The best order of 6 unequal line charges in a quartic well

6 classical particles move on the x axis: 4 of kind A (charge q = 1, trap energy 0.25x⁴), 1 of kind B (charge q = 6, trap energy 1.5x⁴) and 1 of kind C (charge q = 9, trap energy 2.25x⁴). A pair at distance r adds −qq′ ln r. Find the order in the ground state, and enclose its energy E₀.

Bounds, including the cost of other orders, are rounded outwards (lower ones down, upper ones up), and the closest rival's energy down and its slack up. Percentages come from the printed bounds.

In a fixed order each pair energy is convex in x′ − x, so it lies above its tangent at trial positions, a constant force qq′/r. The particles then decouple. With G the net force on one from the others, minimizing qx⁴/4 − Gx gives E ≥ E_trial − Σ [qx⁴/4 − Gx + ¾(G⁴/q)^(1/3)] for that whole order. Take BAAAAC at −1.8, −0.97, −0.58, −0.16, 0.29, 1.58. For each later particle, a row gives the distance, the pair energy and the force on that particle.
B₁ | 0.83, 1.118, 7.2289 | 1.22, −1.1931, 4.918 | 1.64, −2.9682, 3.6585 | 2.09, −4.423, 2.8708 | 3.38, −65.7653, 15.9763
A₂ | 0.39, 0.9416, 2.5641 | 0.81, 0.2107, 1.2346 | 1.26, −0.2311, 0.7937 | 2.55, −8.4248, 3.5294
A₃ | 0.42, 0.8675, 2.381 | 0.87, 0.1393, 1.1494 | 2.16, −6.931, 4.1667
A₄ | 0.45, 0.7985, 2.2222 | 1.74, −4.985, 5.1724
A₅ | 1.29, −2.2918, 6.9767
particle | G | qx³ | slack
B₁ | −34.6525 | −34.992 | 0.00099
A₂ | −0.8929 | −0.9127 | 7.0×10⁻⁵
A₃ | −0.215 | −0.1951 | 0.00019
A₄ | −0.1205 | −0.0041 | 0.026
A₅ | 0.0594 | 0.0244 | 0.0019
C₆ | 35.8215 | 35.4988 | 0.00077
The rows' pair energies sum to −73.2316 − 7.5036 − 5.9242 − 4.1865 − 2.2918, and the trap adds 30.0200. The minimum for BAAAAC is therefore in [−63.148, −63.117].

trial for BAAAAC | lower | upper | gap/(Σ_pairs qq′)
equal spacing 0.7 from −2.05, matched to the equilibrium | −91 | −56 | 29%
equilibrium rounded to 0.1 | −63.70 | −63.08 | 0.52%
equilibrium rounded to 0.01 | −63.148 | −63.117 | 0.026%
equilibrium rounded to 0.001 | −63.11965 | −63.11949 | 0.00013%
Here Σ_pairs qq′ = 120.

The closest rival, ABAAAC, taken at −2.29, −1.57, −0.65, −0.21, 0.27, 1.58, has the unbalanced forces −0.131, 0.215, 0.011, 0.063, −0.068, −0.096, so it can't go below its energy less its slack, −62.531 − 0.056 = −62.587. Certifying all 15 orders (up to reflection) at their equilibria, in interval arithmetic, took 0.02 s.
rank | order | spacings | E, at least
1 | BAAAAC | 0.83, 0.39, 0.42, 0.46, 1.29 | −63.11951
2 | ABAAAC | 0.73, 0.92, 0.44, 0.47, 1.31 | −62.532
3 | AABAAC | 0.29, 0.71, 1.04, 0.51, 1.35 | −61.45
4 | ACAAAB | 0.94, 1.42, 0.46, 0.41, 0.85 | −60.94
5 | ABAACA | 0.73, 0.96, 0.49, 1.45, 0.94 | −60.27
6 | AAABAC | 0.27, 0.27, 0.74, 1.20, 1.42 | −59.96
7 | AABACA | 0.29, 0.72, 1.13, 1.52, 0.95 | −59.06
8 | AAAABC | 0.27, 0.26, 0.28, 0.81, 2.29 | −58.14
9 | AACAAB | 0.30, 0.94, 1.52, 0.46, 0.89 | −58.02
10 | AAABCA | 0.28, 0.28, 0.76, 2.36, 0.95 | −57.35
11 | AACABA | 0.30, 0.94, 1.59, 1.04, 0.74 | −57.23
12 | AABCAA | 0.30, 0.74, 2.36, 0.95, 0.30 | −55.80
13 | AAACAB | 0.28, 0.28, 0.99, 1.59, 0.96 | −54.73
14 | AAACBA | 0.28, 0.28, 1.00, 2.30, 0.76 | −53.73
15 | AAAACB | 0.27, 0.26, 0.29, 1.11, 2.15 | −51.70
The first equilibrium's energy is at most −63.11950. So −63.11951 ≤ E₀ ≤ −63.11950, and the ground state is BAAAAC. Any inequivalent order costs at least 0.58 more, about 0.48% of Σ_pairs qq′.